Ground state of a quantum graph with two independent loops and eleven Dirichlet ends

The wires are AB, AC, BE, CD, CE, DF, DK, FG, GH, GJ, HI, HK, IL, JM, AO, BO, EO, FO, IO, JO, KO, LO, LO, MO, MO of length 1. On each, the Hamiltonian is −d²/dx². At an end marked O, ψ = 0. At the vertices A to M, ψ is continuous and its outgoing slopes add up to zero. Bound the lowest level λ₁.

Bounds are rounded outwards (lower ones down, upper ones up), and the tabulated energies are rounded up. Gaps come from the printed bounds.

The total length is 25, and every point has two routes to O that share no wire, so rearrangement onto an interval gives λ₁ ≥ π²/625 ≥ 0.0157.

The torsion function w solves −w″ = 1. Its vertex values, named after the vertices, obey Σ(own − neighbour's)/ℓ = Σℓ/2, summed over a vertex's wires, of lengths ℓ:

6A − 2B − 2C = 3
−2A + 6B − 2E = 3
−2A + 6C − 2D − 2E = 3
−2C + 6D − 2F − 2K = 3
−2B − 2C + 6E = 3
−2D + 6F − 2G = 3
−2F + 6G − 2H − 2J = 3
−2G + 6H − 2I − 2K = 3
−2H + 6I − 2L = 3
−2G + 6J − 2M = 3
−2D − 2H + 6K = 3
−2I + 6L = 3
−2J + 6M = 3

So (A, B, C, D, E, F, G, H, I, J, K, L, M) = (843, 759, 1179, 1260, 843, 1005, 1164, 1164, 732, 732, 1005, 441, 441)/394.

wire | ℓ | w, with x from the first end | maximum | ∫w | ∫w²
AB | 1 | 843/394 + 113x/394 − x²/2 | 2.181 at x = 113/394 | 2.116 | 4.48
AC | 1 | 843/394 + 533x/394 − x²/2 | 2.992 at C | 2.649 | 7.08
BE | 1 | 759/394 + 281x/394 − x²/2 | 2.181 at x = 281/394 | 2.116 | 4.48
CD | 1 | 1179/394 + 139x/197 − x²/2 | 3.241 at x = 139/197 | 3.179 | 10.11
CE | 1 | 1179/394 − 139x/394 − x²/2 | 2.992 at C | 2.649 | 7.08
DF | 1 | 630/197 − 29x/197 − x²/2 | 3.198 at D | 2.958 | 8.78
DK | 1 | 630/197 − 29x/197 − x²/2 | 3.198 at D | 2.958 | 8.78
FG | 1 | 1005/394 + 178x/197 − x²/2 | 2.959 at x = 178/197 | 2.836 | 8.06
GH | 1 | 582/197 + x/2 − x²/2 | 3.079 at x = 1/2 | 3.038 | 9.23
GJ | 1 | 582/197 − 235x/394 − x²/2 | 2.954 at G | 2.489 | 6.30
HI | 1 | 582/197 − 235x/394 − x²/2 | 2.954 at H | 2.489 | 6.30
HK | 1 | 582/197 + 19x/197 − x²/2 | 2.959 at x = 19/197 | 2.836 | 8.06
IL | 1 | 366/197 − 47x/197 − x²/2 | 1.858 at I | 1.572 | 2.52
JM | 1 | 366/197 − 47x/197 − x²/2 | 1.858 at J | 1.572 | 2.52
AO | 1 | 843/394 − 323x/197 − x²/2 | 2.140 at A | 1.153 | 1.71
BO | 1 | 759/394 − 281x/197 − x²/2 | 1.926 at B | 1.047 | 1.41
EO | 1 | 843/394 − 323x/197 − x²/2 | 2.140 at E | 1.153 | 1.71
FO | 1 | 1005/394 − 404x/197 − x²/2 | 2.551 at F | 1.359 | 2.39
IO | 1 | 366/197 − 535x/394 − x²/2 | 1.858 at I | 1.012 | 1.31
JO | 1 | 366/197 − 535x/394 − x²/2 | 1.858 at J | 1.012 | 1.31
KO | 1 | 1005/394 − 404x/197 − x²/2 | 2.551 at K | 1.359 | 2.39
LO | 1 | 441/394 − 122x/197 − x²/2 | 1.119 at L | 0.643 | 0.52
LO | 1 | 441/394 − 122x/197 − x²/2 | 1.119 at L | 0.643 | 0.52
MO | 1 | 441/394 − 122x/197 − x²/2 | 1.119 at M | 0.643 | 0.52
MO | 1 | 441/394 − 122x/197 − x²/2 | 1.119 at M | 0.643 | 0.52

For a positive function, the least value of −w″/w is a lower bound (Barta), so λ₁ ≥ 1/max w ≥ 0.3085. As a trial state, w gives λ₁ ≤ ∫w/∫w² ≈ 46.12/108.1, at most 0.4267.

Grounding one more vertex (ψ = 0 there) gives a lowest level of at most λ₂. The new torsion function peaks at 2.946 for A, 2.997 for B, 2.722 for C, 2.254 for D, 2.946 for E, 2.400 for F, 2.672 for G, 2.672 for H, 3.053 for I, 3.053 for J, 2.400 for K, 3.195 for L and 3.195 for M. With D grounded it has A = 3/2, B = 3/2, C = 3/2, E = 3/2, F = 75/62, G = 66/31, H = 66/31, I = 48/31, J = 48/31, K = 75/62, L = 63/62, M = 63/62 and peaks on GH, so Barta gives λ₂ ≥ 0.443.

With more digits, the energy of w is 46.124/108.10 ≈ 0.4267, and its variance is 25/108.10 − 0.4267² ≈ 0.0492. Temple's bound is 0.4267 − 0.0492/(0.443 − 0.4267), which leaves nothing. Each further step solves −v″ = w and replaces w by v. The table gives its energy and variance, and Temple's bound both with λ₂ ≥ 0.443 and with λ₂ ≥ 0.675, which an exact count of levels proves.

step | upper | variance | lower, with 0.443 | with 0.675 | smaller gap/upper | time so far
1 | 0.4267 | 0.0492 | no bound | 0.2285 | 46% | <1 ms
2 | 0.40936 | 0.001351 | 0.3691 | 0.4042 | 1.3% | 4 ms
3 | 0.408197 | 0.0001066 | 0.40513 | 0.40779 | 0.10% | 6 ms
4 | 0.4080945 | 9.76×10⁻⁶ | 0.407814 | 0.408057 | 0.0092% | 9 ms